Closed-form bounds for a C₂₄H₁₈ hydrocarbon with four hexagons in the Hubbard model

The molecule is C₂₄H₁₈, with the SMILES C=Cc1cc2ccc(C=Cc3ccccc3)cc2c2ccccc12. Its 24 carbons, numbered in that order, have one π orbital each, and the 27 bonds are 1–2–…–16, 17–18–…–24, 3–24, 5–18, 8–17, 11–16 and 19–24. The Hamiltonian is H = −t Σ hᵢⱼ + U Σ nᵢ↑nᵢ↓, where hᵢⱼ = Σσ (c†ᵢσ cⱼσ + h.c.) hops along a bond. Here t = 1 and U = 8, so energies are in units of t.

We bracket E₀, the lowest energy of this finite lattice model with 24 π electrons, from the bond graph and its spectrum. Working figures are rounded, while bounds come from interval arithmetic.

Bounds are rounded outwards (lower ones down, upper ones up), and working figures to the nearest. Gaps and percentages come from the printed bounds, and a percentage after “at least” is rounded down.

The graph is bipartite, with the 12 atoms 1, 3, 5, 7, 9, 11, 13, 15, 17, 19, 21 and 23 on one sublattice and 12 on the other, so by Lieb's theorem the ground state has spin 0. Its adjacency matrix A has no zero eigenvalues, and the eigenvalues are ±x, where y = x² solves y¹² − 27y¹¹ + 314y¹⁰ − … + 100 = 0. So x = 2.48834, 2.17655, 2.02497, 1.75852, 1.57563, 1.29706, 1.22655, 1 (twice), 0.76340, 0.68500 and 0.39556. Dropping the repulsion gives E₀ ≥ −2Σx ≥ −32.784.

At half filling the repulsion equals 4Σ(nᵢ − 1)². Give each atom all of its repulsion and half of each hop. Its d neighbours act as one orbital with hopping √d/2, so that star's lowest energy is 2 − √(4 + d). With one of degree 1, 16 of degree 2 and seven of degree 3, E₀ ≥ −0.2361 − 16×0.4495 − 7×0.6458 = −11.9487.

Langer and Mattis's bound splits H − 48 by spin, into two copies of Tσ + 2Σsᵢ(nᵢσ − ½), where Tσ is one spin's hopping and sᵢ = 2nᵢ,−σ − 1 = ±1 is conserved. With s the diagonal matrix of those signs, each is at least −½tr√(A² + 4 − 2(As + sA)). Changing sign on one sublattice reverses only the last term, so by concavity it can be dropped:
E₀ ≥ 48 − tr√(A² + 4) ≈ 48 − 2(3.1925 + 2.9559 + 2.8461 + 2.6632 + 2.5461 + 2.3838 + 2.3462 + 2×2.2361 + 2.1407 + 2.1141 + 2.0387) = −11.3990, and the certified bound is E₀ ≥ −11.399.

For upper bounds, let the two spins fill the negative levels of −A with opposite staggered potentials ±Δ. At Δ = 3.7, with ω = √(x² + Δ²), each eigenvalue ±x contributes −x²/ω to the hopping energy and Δ/ω to the total staggered moment.

x | eigenvalues | ω | x²/ω | Δ/ω
2.48834 | 2 | 4.45891 | 1.38864 | 0.82980
2.17655 | 2 | 4.29271 | 1.10358 | 0.86193
2.02497 | 2 | 4.21788 | 0.97217 | 0.87722
1.75852 | 2 | 4.09663 | 0.75486 | 0.90318
1.57563 | 2 | 4.02152 | 0.61733 | 0.92005
1.29706 | 2 | 3.92076 | 0.42909 | 0.94369
1.22655 | 2 | 3.89800 | 0.38595 | 0.94920
1.00000 | 4 | 3.83275 | 0.26091 | 0.96536
0.76340 | 2 | 3.77793 | 0.15426 | 0.97937
0.68500 | 2 | 3.76287 | 0.12470 | 0.98329
0.39556 | 2 | 3.72108 | 0.04205 | 0.99433

The hopping energy is −12.98890, and the moment per atom is m = 0.931065. Each atom's double occupancy is (1 − mᵢ²)/4, and uneven moments only lower the total, so this spin-density wave's repulsion is at most 48(1 − m²) ≈ 6.38966, and E₀ ≤ −6.599. A self-consistent unrestricted determinant reaches −6.609, with |n↑ − n↓| = 0.97 (1), 0.94 (2, 4, 6, 7, 9, 10, 12, 13, 14, 15, 16, 17, 20, 21, 22, 23) and 0.91 (3, 5, 8, 11, 18, 19, 24) on the atoms in brackets.

A product of singlets puts the six-electron ground state on the hexagons {5, 6, 7, 8, 17, 18}, {11, 12, 13, 14, 15, 16} and {19, 20, 21, 22, 23, 24} (at most −2.0481 each) and the two-electron one on 1–2, 3–4 and 9–10 (4 − √20 = −0.4721 each). The other six bonds average to zero, so E₀ ≤ −7.560.

With the product of singlets, −11.399 ≤ E₀ ≤ −7.560, a gap of 51% of that state's binding energy from separate atoms. A matrix-product state of bond dimension 200 reaches −8.628, so at least 27% of that gap is on the upper side. Redoing the closed-form constructions at other U, with Δ retuned (to 0, the free determinant, for U ≤ 2), gives:

U | E₀ ≥ | ≤ spin-density wave | ≤ product of singlets | gap to the best of these
0.5 | −29.961 | −29.783 | −27.122 | 0.60%
1 | −27.477 | −26.783 | −24.487 | 2.6%
2 | −23.375 | −20.783 | −19.936 | 12%
4 | −17.638 | −12.430 | −13.491 | 31%
16 | −6.404 | −3.355 | −3.919 | 63%